XY network of six spins with a mode that stretches one bond and shortens another

With Pauli matrices X, Y, Z, and no cut-off on the quanta, whose energy is the unit,
H = h + a†a + gV(a + a†), g = 0.5,
h = 0.25(Z₁ + Z₂ + Z₃ + Z₄ + Z₅ + Z₆) + 0.5(X₁X₂ + Y₁Y₂ + X₁X₆ + Y₁Y₆ + X₂X₃ + Y₂Y₃ + X₂X₆ + Y₂Y₆ + X₃X₄ + Y₃Y₄ + X₃X₅ + Y₃Y₅ + X₄X₅ + Y₄Y₅ + X₅X₆ + Y₅Y₆),
V = −X₁X₂ − Y₁Y₂ + X₂X₃ + Y₂Y₃.
Enclose the lowest energy E.

Bounds, which may include a small safety margin, are rounded outwards (lower ones down, upper ones up). Gaps come from the printed numbers.

h has the lowest level −3.615. With |A|² = A†A, dropping |a + gV|² leaves h − 0.25V² ≥ −5.093, where
V² = 4 − 2(Z₁Z₂ + X₁X₃ + Y₁Y₃ + Z₂Z₃).
The bound ignores the commutators
C = [h, V] = 2i(X₁Z₂Y₃ − Y₁Z₂X₃) + i(X₁Z₂Y₆ − Y₁Z₂X₆ + Z₁X₂Y₆ − Z₁Y₂X₆ − X₂Z₃Y₄ + Y₂Z₃X₄ − X₂Z₃Y₅ + Y₂Z₃X₅ − Z₂X₃Y₆ + Z₂Y₃X₆),
D = [V, C] = −4(X₁X₂ + Y₁Y₂ + X₂X₃ + Y₂Y₃ + X₂X₆ + Y₂Y₆) − 2(X₁X₆ + Y₁Y₆ + X₃X₄ + Y₃Y₄ + X₃X₅ + Y₃Y₅) + 2(X₁Z₂Z₃X₄ + Y₁Z₂Z₃Y₄ + X₁Z₂Z₃X₅ + Y₁Z₂Z₃Y₅ − X₁X₂Y₃Y₆ − X₁Y₂Y₃X₆ − Y₁X₂X₃Y₆ − Y₁Y₂X₃X₆ + Z₁Z₂X₃X₆ + Z₁Z₂Y₃Y₆) + 4(X₁Y₂X₃Y₆ + Y₁X₂Y₃X₆),
C†C = 18 + 2(X₁X₂ + Y₁Y₂ − X₁X₃ − Y₁Y₃ − Z₁Z₆ − Z₂Z₄ − Z₂Z₅ − Z₂Z₆ − Z₃Z₆ + X₄X₅ + Y₄Y₅) − 8Z₁Z₃ + 4(X₁X₆ + Y₁Y₆ + X₃X₆ + Y₃Y₆) + 4(X₁X₂X₃X₄ + X₁Y₂X₃Y₄ + Y₁X₂Y₃X₄ + Y₁Y₂Y₃Y₄ + X₁X₂X₃X₅ + X₁Y₂X₃Y₅ + Y₁X₂Y₃X₅ + Y₁Y₂Y₃Y₅ + X₁X₂X₃X₆ + X₁Y₂X₃Y₆ + Y₁X₂Y₃X₆ + Y₁Y₂Y₃Y₆) − 2(Z₁X₂X₃Z₆ + Z₁Y₂Y₃Z₆ + Z₁Z₃X₄X₆ + Z₁Z₃Y₄Y₆ + Z₁Z₃X₅X₆ + Z₁Z₃Y₅Y₆ − X₂X₃X₄X₆ − X₂Y₃X₄Y₆ − Y₂X₃Y₄X₆ − Y₂Y₃Y₄Y₆ − X₂X₃X₅X₆ − X₂Y₃X₅Y₆ − Y₂X₃Y₅X₆ − Y₂Y₃Y₅Y₆).

Eigenstates have ⟨[H, Va]⟩ = ⟨(C − V)a − gV²⟩ = 0. Adding cg times this and its adjoint turns the square into |a + g(1 − c)V − gcC|², and leaves h − g²[(1 + c²)V² − c(1 − c)D + c²C†C]. Its lowest level, a lower bound on E for any c, is at least −5.032 at c = 0.03, −5.004 at 0.05, −4.974 at 0.1, −4.999 at 0.15 and −5.078 at 0.2 (near the best of eleven values tried, 20 ms in all). For c = 0.1 the operator is
h − 0.2525V² + 0.0225D − 0.0025C†C.

The adiabatic bound works with the coordinate q = (a + a†)/2 instead. The zero-point energy of an oscillator of frequency κ gives a†a ≥ (1 − κ²)q² − (1 − κ)/2, and what is left can be minimized at each q. The lowest level of h + qV is concave in q, so it lies above its chords, and its slope is at most 2.9 in size. At q = −1.75, −1.5, …, 1.75 it is at least −7.139, −6.463, −5.798, −5.151, −4.539, −4.001, −3.586, −3.616, −4.035, −4.58, −5.177, −5.804, −6.45, −7.109, −7.777. With κ = 0.15 the worst piece is −3.155 − 2.636q + 0.9775q² − 0.425, at q ≈ 1.348, so E ≥ −5.358. A finer and wider grid gives −5.356 at κ = 0.15, and a coherent state at q = 1.3125 gives E ≤ −4.890.

Ritz gives −4.205 with 1 quantum, −4.552 with 2, −4.841 with 4 and −4.91322 with 8. From below, E ≥ x if every 64×64 pivot Fₙ = h + n − x − (n + 1)g²VFₙ₊₁⁻¹V is positive, where a completed square shows Fₙ ≥ n/2 for large n. With that and Ritz at 23 quanta, E is in [−4.9138278, −4.9138277] (0.1 s). Relative to the shift from h's level (≈ 1.30) the gaps are 14% (square), 4.6% (commutator) and 34% (adiabatic).

uncertified means | h | V² | D | C†C
lowest level at c = 0 | −3.38 | 6.85 | 9.63 | 22.28
at c = 0.1 | −3.29 | 7.11 | 7.20 | 20.81
Ritz state, with ⟨a†a⟩ ≈ 1.7 | −3.19 | 7.33 | 7.13 | 23.21

As g varies, with the lower bounds on the left:
g | square | commutator (c) | adiabatic (κ) | E | coherent state
0.125 | −3.687 | −3.673 (0.15) | −3.815 (0.8) | [−3.661, −3.660] | −3.640
0.25 | −3.924 | −3.870 (0.15) | −4.127 (0.5) | [−3.830, −3.829] | −3.784
0.375 | −4.377 | −4.283 (0.15) | −4.615 (0.25) | [−4.220, −4.219] | −4.183
0.5 | −5.093 | −4.974 (0.1) | −5.356 (0.15) | [−4.914, −4.913] | −4.890
0.75 | −7.373 | −7.254 (0.05) | −7.685 (0.05) | [−7.208, −7.207] | −7.198
1 | −10.754 | −10.645 (0.03) | −11.104 (0.05) | [−10.613, −10.612] | −10.605